# Aronszajn's intermediate Hamiltonians, which keep a few squares of a positive perturbation: 4 electrons in 5 orbitals of triplet dinitrogen trioxide

Triplet dinitrogen trioxide (N₂O₃, SMILES O=N[N+](=O)[O-], with its heavy atoms numbered from the left). It lies in the xy plane. Bond lengths in Å: O1–N2 1.19; N2–N3 1.46. We keep 4 electrons in 5 localized ROHF/6-31G* orbitals of the triplet, and freeze the other 34. Filled in the mean field: 1 = σ(N2–N3). Half filled: 2 = π*(O1–N2), 3 = πz*(O1–N2). Empty: 4 = σ*(N2–N3), 5 = outer πz(O1–N2). Outer orbitals lie beyond the valence shells. The exchange integrals (pq|pq) listed below are rounded up, to keep the repulsion positive.

H = Σ h_pq E_pq + ½ Σ (pq|rs) (E_pq E_rs − δ_qr E_ps), where E_pq = a†_p↑ a_q↑ + a†_p↓ a_q↓. It is defined by these rounded integrals, in units of 10 millihartree, with h_pq = h_qp and (pq|rs) = (qp|rs) = (rs|pq). Any others are zero.
h11 = −258, h22 = −180, h33 = −185, h44 = −160, h55 = −50, h12 = −1, h14 = −17, h24 = 2, h35 = 21
(11|11) = 69, (11|22) = 43, (11|33) = 48, (11|44) = 65, (11|55) = 39, (22|22) = 55, (22|33) = 47, (22|44) = 42, (22|55) = 41, (33|33) = 54, (33|44) = 47, (33|55) = 43, (44|44) = 65, (44|55) = 38, (55|55) = 39
(12|12) = 7, (13|13) = 3, (14|14) = 17, (15|15) = 1, (23|23) = 3, (24|24) = 6, (25|25) = 1, (34|34) = 3, (35|35) = 8, (45|45) = 1
(11|12) = 8, (11|14) = 2, (11|24) = −5, (11|35) = −6, (22|12) = −6, (22|14) = 4, (22|24) = 6, (22|35) = −10, (33|12) = −2, (33|14) = 10, (33|24) = 4, (33|35) = −10, (44|12) = 8, (44|14) = 2, (44|24) = −5, (44|35) = −7, (55|12) = −2, (55|14) = 5, (55|24) = 3, (55|35) = −6
(12|14) = −3, (12|24) = −4, (12|35) = 2, (13|23) = −1, (13|34) = 2, (13|45) = −1, (14|24) = 5, (14|35) = −4, (23|25) = −1, (24|35) = −3, (34|45) = −1

Proved bounds are rounded outwards, and the gaps between them come from the printed numbers. Means, estimates and other approximate numbers below are rounded one at a time, so a list of them can miss its exact total in the last digit, and one that shows as zero may just be small.

Let E be the lowest energy of 4 electrons in a triplet. The plan is to write H = B + V, where B's spectrum is known and V is positive, and then to keep just enough of V. We use the whole space to decide what to keep. But the proof needs V's action on only a few states, so it also works when there are infinitely many, provided that B has only finitely many levels, and no continuum, below E. Write n1 = E_11, T12 = E_12 + E_21 and so on.

## A trial state

H is small enough to diagonalize numerically, so we use the ground state and its energy to choose a short trial state, allowing up to nine configurations and 30 determinants in all. For an upper bound, mix these configurations, where |2↑↑00⟩ means a†_1↑ a†_1↓ a†_2↑ a†_3↑ acting on the vacuum, and so on:
φ1 = |2↑↑00⟩
φ2 = |0↑↑20⟩
φ3 = |↑↑↓↑0⟩ − |↑↓↑↑0⟩
φ4 = |↑0↑20⟩
φ5 = |↑↑0↓↑⟩ − |↓↑0↑↑⟩
φ6 = |02↑↑0⟩
φ7 = |200↑↑⟩
φ8 = |↑2↑00⟩
φ9 = |20↑↑0⟩
The determinant |2↑↑00⟩ has the energy −2·258 − 180 − 185 + 69 + 2·43 + 2·48 + 47 − 7 − 3 − 3 = −596. By the Slater–Condon rules, the lower triangle of ⟨φi|H + 596|φj⟩ is
φ1: 0
φ2: 17, 189
φ3: −6, 6, 163
φ4: −5, 9, 4, 147
φ5: 8, 7, −1, −3, 449
φ6: −3, 7, 4, −4, −2, 159
φ7: −3, 0, 2, 4, 3, 0, 166
φ8: 1, −5, −10, 6, −3, −3, 0, 63
φ9: 1, −3, −12, −3, −2, 7, −3, −4, 54
Take ψ = 200 φ1 − 19 φ2 + 7 φ3 + 8 φ4 − 3 φ5 + 5 φ6 + 3 φ7 − 4 φ8 − 3 φ9. Then ⟨ψ|H + 596|ψ⟩ = −91878 and ⟨ψ|ψ⟩ = 40600, so E ≤ −596 − 91878/40600 ≤ −598.26.

## Choosing the solvable part

Taking V to be the whole repulsion would leave a lowest energy of about −890, which is far too low. So put only the repulsion of the density's fluctuation into V. That is ½ Σ (pq|rs) δE_pq δE_rs, with each δE measured from its mean in φ1, and an exact Cholesky factorization shows that it is a sum of squares. What it leaves of H is
−421.5 − 77.5 n1 − 28 n2 − 23.5 n3 + 13 n4 + 87 n5 + 4 T12 + 3 T24 − 2 T35
Squaring a_p ± a_q and its adjoint bounds each ±T_pq by n_p + n_q, by 4 − n_p − n_q, and so by 2. Use the first if φ1 has fewer than two electrons in p and q, the second if it has more, and otherwise 2. Putting those squares into V too leaves
B = −437.5 − 73.5 n1 − 27 n2 − 25.5 n3 + 10 n4 + 85 n5

From here on, measure energies from −596, so that the upper bound from ψ is −2.26. With the occupations written in a row, the lowest of B's 45 triplet levels are
−41 for 21100, −5.5 for 21010, −4 for 20110, 5.5 for 12100, 7 for 11200, 41 for 12010
Each square that we keep will have rank one, so adding it to B can lift only one level past a given energy. So a tight bound needs a square for each level of B below E. If no level lies between E and the energy of ψ, that is three squares.

## Keeping one square

Since V = H − B is positive, the Cauchy–Schwarz inequality gives V ≥ V|ψ⟩⟨ψ|V/⟨ψ|V|ψ⟩. More generally, for several states u,
V ≥ Σ V|u_j⟩ (S⁻¹)_jk ⟨u_k|V, with S_jk = ⟨u_j|V|u_k⟩,
because the difference is (1 − R)† V (1 − R), for R = Σ |u_j⟩ (S⁻¹)_jk ⟨u_k|V. Call B plus the right-hand side H′. It acts on each u just as H does, so it is best to start with a good trial state.
For the normalized ψ, V has a mean of about 36.6, and Vψ has a length of about 40.7, with 89% of its weight on 21100 and 8.3% on 01120, leaving out any smaller parts.

The lowest levels of H′ are now about −5.50, −4.01 and −2.32. In its lowest state, the part of V that has been left out has a mean of about 42.50.

## The second square

Let w be the lowest state of H′, normalized, and V′ the part of V that is left out. Adding a state χ to the u raises the energy of w by ⟨χ|V′|w⟩²/⟨χ|V′|χ⟩, but the lowest level can't rise past the present second one. For each new square, we evaluate that formula for every configuration of up to six determinants that the u don't already span. The leading candidates are those in the top three, either by that formula or by their weight in w. Here are the leading candidates out of 45 configurations, with computed values.

|2↑↑00⟩: weight 0.000 in w, raises its energy by 0.00, new lowest level −5.50
|2↑0↑0⟩: weight 1.000 in w, raises its energy by 42.50, new lowest level −4.01
|2↑00↑⟩: weight 0.000 in w, raises its energy by 0.00, new lowest level −5.50
|↑20↑0⟩: weight 0.000 in w, raises its energy by 2.19, new lowest level −4.30
|↑↑020⟩: weight 0.000 in w, raises its energy by 1.56, new lowest level −4.55

Take χ1 = |2↑0↑0⟩. For the normalized χ1, V has a mean of about 42.5, and Vχ1 has a length of about 44.6, with 91% of its weight on 21010, 4.1% on 12010 and 4.1% on 11020, leaving out any smaller parts.

The lowest levels of H′ are now about −4.01, −2.32 and 5.51. In its lowest state, the part of V that has been left out has a mean of about 57.66.

## The third square

|2↑↑00⟩: weight 0.005 in w, raises its energy by 1.06, new lowest level −3.33
|20↑↑0⟩: weight 0.995 in w, raises its energy by 57.66, new lowest level −2.33
|↑↓↑↑0⟩ − |↓↑↑↑0⟩: weight 0.000 in w, raises its energy by 4.66, new lowest level −2.32
|0↑↑20⟩: weight 0.000 in w, raises its energy by 0.16, new lowest level −3.90

Take χ2 = |20↑↑0⟩, which raises the energy of w the most, since we choose by that while the second level is below the upper bound. For the normalized χ2, V has a mean of about 58.0, and Vχ2 has a length of about 61.4, with 89% of its weight on 20110 and 7.3% on 11110, leaving out any smaller parts.

The lowest levels of H′ are now about −2.33, 5.45 and 6.96. In its lowest state, the part of V that has been left out has a mean of about 0.06.
The lowest level is now within about 12% of the upper bound, which is our rule for stopping.

## Proving the bound

Completing squares in two different orders shows that the number of levels of H′ below L is the number of levels of B below L, less the number of negative eigenvalues of the Weinstein–Aronszajn matrix
W_jk = S_jk + ⟨u_j|V (B − L)⁻¹ V|u_k⟩.
Take L = −2.33, which has three levels of B below it. With the states as written, and not normalized, the lower triangle of W is about
ψ: −530
χ1: 0, −524
χ2: −902, 0, −1947
Gaussian elimination in exact arithmetic, on the unrounded matrix, gives pivots of about −530, −524 and −411, of which three are negative. So H′ has no level below L, and E ≥ −596 − 2.33 = −598.33.

## Result

So −598.33 ≤ E ≤ −598.26 is proved for this Hamiltonian. The window is 0.07 wide (about 0.70 millihartree), against the 2.26 by which the upper bound lies below the mean-field determinant. Diagonalizing in floating point gives E ≈ −598.30, which isn't part of the proof.

# The same method for one Ar–Ar σ bond and three lone pairs of Ar₂²⁺ at 1.76 Å

Ar₂²⁺, with its nuclei 1.76 Å apart along z. We keep 8 electrons in 5 localized RHF/cc-pVDZ orbitals, and freeze the other 26. Filled in the mean field: 1 = σ(Ar1–Ar2), 2 = px(Ar1), 3 = py(Ar1), 4 = py(Ar2). Empty: 5 = σ*(Ar1–Ar2). The exchange integrals (pq|pq) listed below are rounded up, to keep the repulsion positive.

H = Σ h_pq E_pq + ½ Σ (pq|rs) (E_pq E_rs − δ_qr E_ps), where E_pq = a†_p↑ a_q↑ + a†_p↓ a_q↓. It is defined by these rounded integrals, in units of 5 millihartree, with h_pq = h_qp and (pq|rs) = (qp|rs) = (rs|pq). Any others are zero.
h11 = −1023, h22 = −900, h33 = −901, h44 = −796, h55 = −825, h15 = −45, h34 = −21
(11|11) = 133, (11|22) = 94, (11|33) = 94, (11|44) = 94, (11|55) = 107, (22|22) = 126, (22|33) = 112, (22|44) = 56, (22|55) = 88, (33|33) = 126, (33|44) = 57, (33|55) = 88, (44|44) = 126, (44|55) = 88, (55|55) = 99
(12|12) = 5, (13|13) = 5, (14|14) = 5, (15|15) = 28, (23|23) = 8, (25|25) = 5, (34|34) = 1, (35|35) = 5, (45|45) = 5
(11|34) = 3, (22|15) = 25, (33|15) = 25, (44|15) = −25, (55|34) = 1
(12|25) = 4, (13|14) = 2, (13|35) = 4, (13|45) = −1, (14|35) = 1, (14|45) = −4

Let E be the lowest energy of 8 electrons in a singlet.

## A trial state

H is small enough to diagonalize numerically, so we use the ground state and its energy to choose a short trial state, allowing up to nine configurations and 30 determinants in all. For an upper bound, mix these configurations, where |22220⟩ means a†_1↑ a†_1↓ a†_2↑ a†_2↓ a†_3↑ a†_3↓ a†_4↑ a†_4↓ acting on the vacuum, and so on:
φ1 = |22220⟩
φ2 = |02222⟩
φ3 = |22202⟩
φ4 = |20222⟩
φ5 = |22022⟩
The determinant |22220⟩ has the energy −2·1023 − 2·900 − 2·901 − 2·796 + 133 + 126 + 126 + 126 + 4·94 + 4·94 + 4·94 + 4·112 + 4·56 + 4·57 − 2·5 − 2·5 − 2·5 − 2·8 − 2·1 = −4749. By the Slater–Condon rules, the lower triangle of ⟨φi|H + 4749|φj⟩ is
φ1: 0
φ2: 28, 290
φ3: 5, 5, 155
φ4: 5, 5, 0, 157
φ5: 5, 5, 1, 8, 157
Take ψ = 100 φ1 − 9 φ2 − 3 φ3 − 3 φ4 − 3 φ5. Then ⟨ψ|H + 4749|ψ⟩ = −30717 and ⟨ψ|ψ⟩ = 10108, so E ≤ −4749 − 30717/10108 ≤ −4752.03.

## Choosing the solvable part

Taking V to be the whole repulsion would leave a lowest energy of about −7306, which is far too low. So put only the repulsion of the density's fluctuation into V. That is ½ Σ (pq|rs) δE_pq δE_rs, with each δE measured from its mean in φ1, and an exact Cholesky factorization shows that it is a sum of squares. What it leaves of H is
−3050 − 281 n1 − 196 n2 − 195.5 n3 − 198.5 n4 − 154 n5 + 3 T15 − 16 T34
Squaring a_p ± a_q and its adjoint bounds each ±T_pq by n_p + n_q, by 4 − n_p − n_q, and so by 2. Use the first if φ1 has fewer than two electrons in p and q, the second if it has more, and otherwise 2. Putting those squares into V too leaves
B = −3120 − 281 n1 − 196 n2 − 179.5 n3 − 182.5 n4 − 154 n5

From here on, measure energies from −4749, so that the upper bound from ψ is −3.03. With the occupations written in a row, the lowest of B's 15 singlet levels are
−49 for 22220, −23.5 for 22121, −20.5 for 22211, −7 for 21221, 2 for 22022, 5 for 22112, 8 for 22202
Each square that we keep will have rank one, so adding it to B can lift only one level past a given energy. So a tight bound needs a square for each level of B below E. If no level lies between E and the energy of ψ, that is four squares.

## Keeping one square

For the normalized ψ, V has a mean of about 43.8, and Vψ has a length of about 49.9, with 84% of its weight on 22220 and 16% on 02222, leaving out any smaller parts.

The lowest levels of H′ are now about −23.50, −20.50 and −7.00. In its lowest state, the part of V that has been left out has a mean of about 82.50.

## The second square

Here are the leading candidates out of 15 configurations, with computed values.

|22220⟩: weight 0.000 in w, raises its energy by 0.00, new lowest level −23.50
|222↑↓⟩ − |222↓↑⟩: weight 0.000 in w, raises its energy by 3.26, new lowest level −23.38
|22↑2↓⟩ − |22↓2↑⟩: weight 1.000 in w, raises its energy by 82.50, new lowest level −20.61
|↑2↓22⟩ − |↓2↑22⟩: weight 0.000 in w, raises its energy by 8.76, new lowest level −20.51

Take χ1 = |22↑2↓⟩ − |22↓2↑⟩, which raises the energy of w the most, since we choose by that while the second level is below the upper bound. For the normalized χ1, V has a mean of about 82.5, and Vχ1 has a length of about 88.6, with 87% of its weight on 22121, 10% on 12122 and 3.3% on 22211, leaving out any smaller parts.

The lowest levels of H′ are now about −20.61, −7.00 and −3.40. In its lowest state, the part of V that has been left out has a mean of about 72.44.

## The third square

|22220⟩: weight 0.000 in w, raises its energy by 0.00, new lowest level −20.61
|222↑↓⟩ − |222↓↑⟩: weight 0.961 in w, raises its energy by 72.44, new lowest level −7.00
|↑22↓2⟩ − |↓22↑2⟩: weight 0.000 in w, raises its energy by 9.97, new lowest level −14.94
|↑2↓22⟩ − |↓2↑22⟩: weight 0.000 in w, raises its energy by 0.22, new lowest level −20.48

Take χ2 = |222↑↓⟩ − |222↓↑⟩. For the normalized χ2, V has a mean of about 78.5, and Vχ2 has a length of about 85.6, with 84% of its weight on 22211, 12% on 12212 and 3.5% on 22121, leaving out any smaller parts.

The lowest levels of H′ are now about −7.00, −3.40 and 2.02. In its lowest state, the part of V that has been left out has a mean of about 66.00.

## The fourth square

|22220⟩: weight 0.000 in w, raises its energy by 0.00, new lowest level −7.00
|22202⟩: weight 0.000 in w, raises its energy by 0.00, new lowest level −7.00
|2↑22↓⟩ − |2↓22↑⟩: weight 1.000 in w, raises its energy by 66.00, new lowest level −3.40
|↑↓222⟩ − |↓↑222⟩: weight 0.000 in w, raises its energy by 10.74, new lowest level −3.40

Take χ3 = |2↑22↓⟩ − |2↓22↑⟩. For the normalized χ3, V has a mean of about 66.0, and Vχ3 has a length of about 71.7, with 85% of its weight on 21221 and 15% on 11222, leaving out any smaller parts.

The lowest levels of H′ are now about −3.40, 2.02 and 5.32. In its lowest state, the part of V that has been left out has a mean of about 4.98.

## The fifth square

|22220⟩: weight 0.955 in w, raises its energy by 0.77, new lowest level −3.32
|22↑↓2⟩ − |22↓↑2⟩: weight 0.031 in w, raises its energy by 3.50, new lowest level −3.11
|22022⟩: weight 0.004 in w, raises its energy by 2.27, new lowest level −3.33
|02222⟩: weight 0.009 in w, raises its energy by 0.01, new lowest level −3.40

Take χ4 = |22↑↓2⟩ − |22↓↑2⟩. For the normalized χ4, V has a mean of about 83.0, and Vχ4 has a length of about 88.3, with 88% of its weight on 22112, 5.8% on 22202 and 5.8% on 22022, leaving out any smaller parts.

The lowest levels of H′ are now about −3.11, 2.17 and 7.84. In its lowest state, the part of V that has been left out has a mean of about 0.24.
The lowest level is now within about 12% of the upper bound, which is our rule for stopping.

## Proving the bound

Take L = −3.11, which has four levels of B below it. With the states as written, and not normalized, the lower triangle of W is about
ψ: 3125.31
χ1: 0, −517.323
χ2: 0, −240.853, −560.382
χ3: 0, 0, 0, −2094.85
χ4: 2575.87, 0, 0, 0, 2122.10
Gaussian elimination in exact arithmetic, on the unrounded matrix, gives pivots of about 3125, −517, −448, −2095 and −0.93, of which four are negative. So H′ has no level below L, and E ≥ −4749 − 3.11 = −4752.11.

## Result

So −4752.11 ≤ E ≤ −4752.03 is proved for this Hamiltonian. The window is 0.08 wide (about 0.40 millihartree), against the 3.03 by which the upper bound lies below the mean-field determinant. Diagonalizing in floating point gives E ≈ −4752.08, which isn't part of the proof.